Free energy of a lattice gas with plaquette interactions

Each site of the infinite square lattice is empty (0) or occupied (1). Every 2×2 block has Boltzmann weight 1 with just an adjacent pair; 2 with just a diagonal pair or three particles; and is otherwise forbidden. Bound κ = lim Z^(1/N), where Z sums these weights on a rectangle of N sites with free boundaries. The free energy per site is −kT ln κ.

Bounds are rounded outwards (lower ones down, upper ones up), and the gaps between them come from the printed numbers.

Let λₙ and μₙ be the growth factors of Z per row on an open strip and on a cylinder, with rows of n sites. Building Z column by column instead uses a matrix S that is symmetric, because the weights are mirror symmetric. Rayleigh's principle for S, with half of a strip as trial vector, gives κ^(n−m) ≥ λₙ/λₘ for odd m < n, and tr Sⁿ gives κⁿ ≤ μₙ for even n (Calkin–Wilf).

Each growth factor is the top eigenvalue of a transfer matrix T. Rows equivalent under spatial symmetry form one class. Entry (i, j) sums the weights of all rows of class j that can follow one of class i. Rows that are forbidden, or that nothing can follow, are left out.

Strip of 1, on 0, 1: T = [1 1; 1 1], so λ₁ = 2.
Strip of 2, on 00, 01, 11: T = [0 0 1; 0 3 2; 1 4 0] has the characteristic factor x³ − 3x² − 9x + 3, so λ₂ ≈ 4.7588.
Cylinder of 2, joined both ways round, on 00, 01, 11: T = [0 0 1; 0 5 4; 1 8 0] has the characteristic factor x³ − 5x² − 33x + 5, so μ₂ ≈ 8.7190.
Strip of 3, on 000, 001, 010, 011, 101, 111: T = [0 0 0 0 0 1; 0 0 0 2 0 2; 0 0 1 4 4 4; 0 2 2 4 4 0; 0 0 4 8 1 4; 1 4 4 0 4 0] maps (5, 21, 79, 69, 97, 63) to (63, 264, 995, 864, 1217, 793), so 864/69 ≤ λ₃ ≤ 63/5. Numerically, λ₃ ≈ 12.555.
Cylinder of 3, on 000, 001, 011, 111: T = [0 0 0 1; 0 0 4 4; 0 4 16 0; 1 12 0 0] maps (1, 24, 85, 17) to (17, 408, 1456, 289), so 17 ≤ μ₃ ≤ 1456/85. Numerically, μ₃ ≈ 17.118.
Strip of 4, on 0000, 0001, 0010, 0011, 0101, 0110, 0111, 1001, 1011, 1111: T = [0 0 0 0 0 0 0 0 0 1; 0 0 0 0 0 0 2 0 0 2; 0 0 0 0 0 0 2 0 4 4; 0 0 0 2 0 0 4 0 4 0; 0 0 0 0 9 4 12 0 10 8; 0 0 0 0 8 0 0 4 16 0; 0 2 2 4 12 0 0 4 8 0; 0 0 0 0 0 4 8 0 0 4; 0 0 4 4 10 8 8 0 8 0; 1 4 8 0 16 0 0 4 0 0] maps (4, 17, 49, 45, 227, 161, 149, 71, 203, 132) to (132, 562, 1638, 1498, 7561, 5348, 4944, 2364, 6750, 4380), so 132/4 ≤ λ₄ ≤ 1638/49. Numerically, λ₄ ≈ 33.258.
Cylinder of 4, on 0000, 0001, 0011, 0101, 0111, 1111: T = [0 0 0 0 0 1; 0 0 0 0 4 4; 0 0 4 0 16 0; 0 0 0 17 40 16; 0 4 16 20 16 0; 1 16 0 32 0 0] maps (2, 16, 35, 166, 107, 105) to (105, 848, 1852, 8782, 5656, 5570), so 105/2 ≤ μ₄ ≤ 5570/105. Numerically, μ₄ ≈ 52.901.
Cylinder of 6, on 000000, 000001, 000011, 000101, 000111, 001001, 001011, 001111, 010101, 010111, 011011, 011111, 111111: T = [0 0 0 0 0 0 0 0 0 0 0 0 1; 0 0 0 0 0 0 0 0 0 0 0 4 4; 0 0 0 0 0 0 0 4 0 0 0 16 0; 0 0 0 0 0 0 0 0 0 16 0 36 16; 0 0 0 0 4 0 0 16 0 16 0 16 0; 0 0 0 0 0 0 0 0 0 0 16 32 16; 0 0 0 0 0 0 16 16 0 40 32 64 0; 0 0 4 0 16 0 32 16 0 64 0 0 0; 0 0 0 0 0 0 0 0 65 204 48 240 64; 0 0 0 16 16 0 80 64 68 96 64 64 0; 0 0 0 0 0 16 128 0 32 128 128 0 0; 0 4 16 36 16 16 128 0 80 64 0 0 0; 1 24 0 96 0 48 0 0 128 0 0 0 0], so μ₆ ≈ 355.73.

Each eigenvalue lies between a Rayleigh quotient and the largest ratio (Tv)ᵢ/vᵢ of a positive vector (Collatz–Wielandt), and what follows uses those enclosures unrounded, or the exact values. The table skips some odd n, takes the best m, and gives the least gap so far in ln κ over the estimated entropy, Δ ≈ 0.34 per site.
n | m | κ ≥ | κ ≤ | gap/Δ | time
2 | 1 | 2.3793 | 2.9529 | 64% | <0.01 s
3 | 1 | 2.5054 | – | 48% | <0.01 s
4 | 3 | 2.6489 | 2.6970 | 5.3% | <0.01 s
5 | 3 | 2.6528 | – | 4.9% | <0.01 s
6 | 5 | 2.6542 | 2.6619 | 0.85% | <0.01 s
8 | 7 | 2.6550 | 2.6564 | 0.16% | <0.01 s
10 | 9 | 2.65517 | 2.65544 | 0.030% | 0.01 s
12 | 11 | 2.655211 | 2.655266 | 0.0061% | 0.04 s
14 | 13 | 2.655221 | 2.655233 | 0.0013% | 0.1 s
16 | 15 | 2.6552237 | 2.6552263 | 0.00029% | 0.7 s

Parity matters here: λ₅/λ₄ = 2.6567 exceeds κ and μ₃^(1/3) = 2.577 is below κ. The trial vector may also weight the states 0, 1 along each side of the strip: (2, 3) lifts √(λ₃/λ₁) from 2.5054 to 2.5624, and (6, 7) lifts √(λ₅/λ₃) from 2.6528 to 2.6539.

Altogether 0.97652890 ≤ ln κ ≤ 0.97652989. With all weights raised to the powers 1 ∓ 0.002, μ₁₆ gives κ ≤ 2.6518599 and κ ≤ 2.6585977. As ln κ is convex in that power, chords to κ ≥ 2.6552237 bound its slope, the mean log weight per site: 0.6338 ≤ ⟨ln w⟩ ≤ 0.6350. So the entropy has 0.3415 ≤ ln κ − ⟨ln w⟩ ≤ 0.3428.